Magnetization steps of spins 1 on a ring of 7 with one edge capped

All 8 sites have spin s = 1. H = Σ J Sᵢ·Sⱼ over 9 bonds:
J = 2 on 1–8, 2–8
J = 1 on 1–2, 1–7, 2–3, 3–4, 4–5, 5–6, 6–7
Bound the lowest energy E(S) of each total spin. With M the total Sᶻ, which M are provably the ground state's in H − hM?

Bounds on E(S) are rounded outwards (lower ones down, upper ones up), and the largest ε is rounded up. Gaps, steps and percentages come from the printed numbers.

The polarized state has E(8) = 7×1 + 2×2 = 11. A magnon Σ uᵢS⁻ᵢ lowers this by ε if εuᵢ = Σⱼ J sⱼ(uᵢ − uⱼ). Here Σⱼ J sⱼ is 4 on {1,2,8} and 2 on {3…7}, which leads to ε(ε³ − 9ε² + 22ε − 13)(ε⁴ − 13ε³ + 54ε² − 81ε + 32) = 0. The largest ε is the top root of ε⁴ − 13ε³ + 54ε² − 81ε + 32, just under 6.4725. With each spin split into 2s spins 1/2, magnons are bosons whose hard cores and SᶻSᶻ repulsion (J > 0) only raise the energy, so E(8 − k) ≥ 11 − 6.4725k, and ε is the saturation field.

For S = 6, split H − (22/5)M into solvable pieces, whose minima add up to a lower bound. S(A) sums the spins on the sites A, and a ⊗ b → c gives the sizes of two spins and of their sum. M′ is a piece's own M:
  (2/3) S₁·S₇ − (4/3)M′ is least at 1 ⊗ 1 → 1: (2/3)×(−1) − (4/3)×1 = −2; likewise S₂·S₃
  (2/3) S₁·S₈ − (2/3)M′ is least at 1 ⊗ 1 → 0: (2/3)×(−2) − (2/3)×0 = −4/3; likewise S₂·S₈
  (3/5) S₃·S₄ − (6/5)M′ is least at 1 ⊗ 1 → 1: (3/5)×(−1) − (6/5)×1 = −9/5; likewise S₆·S₇
  (1/3) S₁·S(7,8) − (2/3)M′ is least at 1 ⊗ 2 → 1: (1/3)×(−3) − (2/3)×1 = −5/3; likewise S₂·S(3,8)
  (2/5) S₄·S(3,5) − (6/5)M′ is least at 1 ⊗ 2 → 2: (2/5)×(−1) − (6/5)×2 = −14/5; likewise S₆·S(5,7)
  (3/5) S₅·S(4,6) − 2M′ is least at 1 ⊗ 2 → 3: (3/5)×2 − 2×3 = −24/5
  (1/2) S(1,2,8)² − (26/15)M′ is least at spin 1: (1/2)×2 − (26/15)×1 = −11/15
Bonds in several pieces get their full J: 2/3 + 1/3 = 1 on 1–7; 1 + 2/3 + 1/3 = 2 on 1–8; 3/5 + 2/5 = 1 on 3–4, 4–5 (and bonds equivalent by symmetry). The pieces' fields total 26/15 + 4/3 + 2×2/3 = 22/5 on 1, 2; 4/3 + 2×6/5 + 2/3 = 22/5 on 3, 7; 2 + 2×6/5 = 22/5 on 4, 5, 6; 26/15 + 4×2/3 = 22/5 on 8. Subtract the squares' s(s+1) terms, 3. The sum is −2×2 − 2×4/3 − 2×9/5 − 2×5/3 − 2×14/5 − 24/5 − 11/15 − 3 = −416/15, so at M = S, E(S) ≥ −416/15 + (22/5)S.

A moment bound minimizes ⟨H⟩ requiring only ⟨O†O⟩ ≥ 0 for spin polynomials O of a given degree (at degree 3, scalars and vectors on connected sites), and that S² acts as S(S+1) in the moments used. From degree 2 it also uses two facts about a sector's lowest state: ⟨[H, Sᵢ·Sⱼ×Sₖ]⟩ = 0, and ⟨[O, [H, O]]⟩ ≥ 0 for O = Σ c Sᵢ·Sⱼ. At S = 6 the sizes are 16 (<0.1 s), 230 (0.2 s) and 622 (0.5 s) moments. Certified bounds on E(S), with the pieces retuned for each S:
S | multiplets | magnons ≥ | pieces ≥ | degree 1 ≥ | degree 2 ≥ | degree 3 ≥ | trial ≤
7 | 7 | 4.527 | 4.000 | −1.763 | 4.489 | 4.527 | 4.528
6 | 28 | −1.945 | −1.334 | −5.868 | −0.254 | −0.029 | −0.004
5 | 76 | −8.418 | −5.334 | −9.361 | −4.084 | −3.846 | −3.765
4 | 154 | −14.890 | −9.334 | −12.255 | −7.245 | −7.035 | −6.913
3 | 238 | −21.363 | −12.500 | −14.560 | −9.772 | −9.586 | −9.454
2 | 280 | −27.835 | −14.500 | −16.283 | −11.672 | −11.519 | −11.403
1 | 232 | −34.308 | −15.000 | −17.429 | −12.931 | −12.807 | −12.706
0 | 91 | −40.780 | −15.000 | −18.001 | −13.516 | −13.420 | −13.397

Relative to the spectrum's width, about 11 + 13.397 = 24.397, the worst gaps to the trial energies are 112% for magnons (at S = 0), 13% for pieces (at S = 2), 26% for degree 1 (at S = 7), 1.4% for degree 2 (at S = 4) and 0.54% for degree 3 (at S = 3).

M = S is lowest wherever its trial energy − hS is below the lower bound − hS′ of every other spin S′. That proves these steps below saturation:
  M = 0 between h = 0 and −12.807 + 13.397 = 0.59
  M = 1 between h = −12.706 + 13.42 = 0.714 and −11.519 + 12.706 = 1.187
  M = 2 between h = −11.403 + 12.807 = 1.404 and −9.586 + 11.403 = 1.817
  M = 3 between h = −9.454 + 11.519 = 2.065 and −7.035 + 9.454 = 2.419
  M = 4 between h = −6.913 + 9.586 = 2.673 and −3.846 + 6.913 = 3.067
  M = 5 between h = −3.765 + 7.035 = 3.27 and −0.029 + 3.765 = 3.736
  M = 6 between h = −0.004 + 3.846 = 3.842 and 4.527 + 0.004 = 4.531
  M = 7 between h = 4.528 + 0.029 = 4.557 and 11 − 4.528 = 6.472
The widest of these, at 7/8 of the full M, spans 30% of the saturation field.